Boundary terms in a cluster bound for the t–J model on a two-dimensional net with four-rings, 8-rings and four sites per cell at n = 3/4

Spin-½ electrons move on an infinite two-dimensional lattice with sites A, B, C and D in each cell, and the operators c are projected so that no site is doubly occupied. Each cell's bonds, with the far end's cell offset in brackets, are of four types:
  α: A–C
  β: B–D
  γ: C–D, B–A(0,1)
  δ: B–B(1,0), D–D(1,0)
Coordination numbers are 2 for A and C, and 4 for B and D.

  H = Σ_bonds [−t T_ij + J(S_i·S_j − (1/4) n_i n_j)],

with T_ij = Σ_σ (c†_iσ c_jσ + h.c.), n_i = n_i↑ + n_i↓ and S_i the spin at i. Here t = 1 and J = 0.2. There are n = 3/4 electrons per site, or 3 per cell, and e is the ground-state energy per site.

Take the cluster A00 B00 C00 D00 B10 D10, with sites numbered 1 to 6 in that order. Sites are named by position, so B10 is site B of cell (1,0). Which equalities between the means of equivalent operators raise its lower bound on e most, once the weights of H's own terms are optimized?

Bounds are rounded outwards (lower ones down, upper ones up). Gaps and percentages come from the printed numbers.

Averaging a ground state over the lattice's symmetries keeps its energy and gives equivalent terms equal means. The equivalent sites are A ~ C and B ~ D. So if a cluster operator h has the same total coefficient, for each type of term, as one cell of H − μ Σ n_i, then 4e − 3μ = ⟨h⟩, which is at least the lowest level λ of h over all sectors of particle number and Sᶻ. Each bound has its own best μ, and a cluster's means refer to a mixture of the lowest states of h with the right density. The cluster has the bonds α 13, β 24 56, γ 34, δ 25 46. Equal weights give
  h = −(T_13 + T_25 + T_46) − 0.5(T_24 + T_56) − 2 T_34 + 0.2(S_1·S_3 + S_2·S_5 + S_4·S_6) − 0.05(n_1 n_3 + n_2 n_5 + n_4 n_6) + 0.1(S_2·S_4 + S_5·S_6) − 0.025(n_2 n_4 + n_5 n_6) + 0.4 S_3·S_4 − 0.1 n_3 n_4 − μ[(n_1 + n_3) + 0.5(n_2 + n_4 + n_5 + n_6)],
and e ≥ −0.8693 at μ ≈ 1.84. The largest sector has 90 states. Some of the means that should agree are (uncertified)
  T_24 0.282, T_56 0.339;
  S_2·S_4 −0.027, S_5·S_6 −0.206;
  n_2 n_4 0.322, n_5 n_6 0.497;
  T_25 0.605, T_46 0.540;
  S_2·S_5 −0.266, S_4·S_6 −0.083;
  n_2 n_5 0.374, n_4 n_6 0.311;
  n_1 0.961, n_3 0.724;
  n_2 0.691, n_4 0.490, n_5 0.671, n_6 0.779.
The optimized weights, at μ = 1.91, round to
  h = −T_13 − 0.61 T_24 − 0.39 T_56 − 2 T_34 − 0.69 T_25 − 1.31 T_46 + 0.2 S_1·S_3 + 0.22 S_2·S_4 − 0.02 S_5·S_6 + 0.4 S_3·S_4 + 0.06 S_2·S_5 + 0.34 S_4·S_6 − 0.05 n_1 n_3 − 0.06 n_2 n_4 + 0.01 n_5 n_6 − 0.1 n_3 n_4 + 0.05 n_2 n_5 − 0.15 n_4 n_6 − 0.58 n_1 − 3.24 n_3 − 0.71 n_2 − 1.59 n_4 − 0.77 n_5 − 0.75 n_6.
With 0, 1, 2, … electrons the lowest levels are about 0.00, −4.90, −7.08, −8.40, −8.919, −8.921, −8.48. The proved minimum gives e ≥ [−8.9211 + 1.91 × 3]/4 ≥ −0.7978. A separate certificate, not shown, has less rounded coefficients, and its own minimum over all particle numbers gives −0.7973.

Upper bounds come from trial states. Uncorrelated sites, filled at random, have energy −27/640. A Fermi sea with one fixed spin direction on each site (a net spin of 0.38 per site) gives e ≤ −0.5443. Separate strips holding 11/12 of the bonds, in matrix-product states of bond dimension 120, give e ≤ −0.6053. A gap is the distance from a lower bound to −0.6053, relative to the energy −27/640 + 0.6053 ≈ 0.5631 gained over the uncorrelated sites.

If operators F and G are equivalent in the lattice, a multiple of F − G may be added to h, and the best one forces ⟨F⟩ = ⟨G⟩. We write S_ij = ½ c†_i σ c_j + h.c. (σ being the Pauli matrices). For the five types of operator whose means disagree most, among simple ones on up to three orbitals, imposing just the most violated relation gives
  T_26 − T_45, with mean 0.204: e ≥ −0.7928;
  n_5 T_26 − n_2 T_45, with mean 0.200: e ≥ −0.7929;
  S_5·S_46 − S_6·S_25, with mean 0.151: e ≥ −0.7900;
  S_4·S_5 − S_2·S_6, with mean 0.127: e ≥ −0.7919;
  S_4·S_56 − S_2·S_56, with mean 0.108: e ≥ −0.7911.
Each step below makes such trials and keeps the best, reoptimizing all coefficients. An arrow is a translation, and ~ another symmetry.
step | F | G | their sites | ⟨F⟩, ⟨G⟩ before | both after | lower bound | its rise as a share of the starting gap
1 | S_5·S_46 | S_6·S_25 | B10 D00 D10 ~ D10 B00 B10 | −0.099, −0.250 | −0.148 | −0.7900 | 3.8%
2 | n_5 S_2·S_6 | n_4 S_2·S_6 | B10 B00 D10 ~ D00 B00 D10 | 0.018, −0.019 | −0.026 | −0.7883 | 0.9%
3 | n_6 S_4·S_5 | n_4 S_2·S_6 | D10 D00 B10 ~ D00 B00 D10 | 0.001, −0.026 | −0.012 | −0.7871 | 0.6%
4 | S_6·S_24 | S_5·S_24 | D10 B00 D00 ~ B10 B00 D00 | −0.114, −0.135 | −0.120 | −0.7866 | 0.3%
5 | S_6·S_45 | S_4·S_26 | D10 D00 B10 ~ D00 B00 D10 | −0.114, −0.129 | −0.123 | −0.7861 | 0.3%
6 | n_4 T_56 | n_6 T_24 | D00 B10 D10 ~ D10 B00 D00 | 0.257, 0.246 | 0.252 | −0.7858 | 0.2%
7 | S_2·S_56 | S_4·S_56 | B00 B10 D10 ~ D00 B10 D10 | −0.116, −0.129 | −0.121 | −0.7855 | 0.2%
8 | S_6·S_24 | S_2·S_56 | D10 B00 D00 ~ B00 B10 D10 | −0.114, −0.121 | −0.119 | −0.7854 | 0.1%
9 | n_2 T_56 | n_5 T_24 | B00 B10 D10 ~ B10 B00 D00 | 0.253, 0.248 | 0.250 | −0.7853 | 0.1%

Optimizing the weights of H's terms imposes 10 relations and gives −0.7973. Whole families add to that:
family | more relations | lower bound | share of that gap closed
+ n_k S_i·S_j | 9 | −0.7867 | 5.5%
+ S_k·S_ij | 9 | −0.7868 | 5.5%
+ S_i·S_j | 1 | −0.7919 | 2.8%
+ n_k T_ij | 9 | −0.7922 | 2.7%
+ T_ij | 1 | −0.7928 | 2.3%
+ n_i n_j | 1 | −0.7972 | 0.1%
+ n_k n_i n_j | 3 | −0.7972 | 0.1%
+ the families on up to two orbitals together | 3 | −0.7917 | 2.9%
+ the families on up to three orbitals together | 33 | −0.7849 | 6.5%
The single families' largest mismatches at the optimized weights are n_2 S_4·S_5 0.016 against n_4 S_2·S_6 −0.063; S_5·S_46 −0.099 against S_6·S_25 −0.250; S_4·S_5 −0.044 against S_2·S_6 −0.171; n_5 T_26 0.192 against n_2 T_45 −0.008; T_26 0.295 against T_45 0.091; n_4 n_5 0.402 against n_2 n_6 0.394; n_2 n_4 n_5 0.169 against n_2 n_4 n_6 0.162.
The last row took 0.3 s from a warm start, and the nine chosen relations reach 97% of its gain over their starting point.

The gap 0.1796 of the best bound splits among the terms of H by the difference of their uncertified means:
term | coefficient per site | mean in the bound | in the best trial state | part of the gap
T_ij on α bonds | −0.25 | 0.256 | 0.239 | 0.004
T_ij on β bonds | −0.25 | 0.343 | 0.416 | −0.018
T_ij on γ bonds | −0.5 | 0.428 | 0.398 | 0.015
S_i·S_j on γ bonds | 0.1 | −0.210 | −0.098 | 0.011
T_ij on δ bonds | −0.5 | 0.655 | 0.332 | 0.162
S_i·S_j on δ bonds | 0.1 | −0.134 | −0.071 | 0.006
Six smaller terms, not listed, make up −0.0003.

Result: −0.7849 ≤ e ≤ −0.6053, a gap of 32%. The lower bound comes from adding the families on up to three orbitals together, by a separate certificate that is not shown. The best mean-field energy found, −0.5443, is too high by 0.0610 to 0.2406.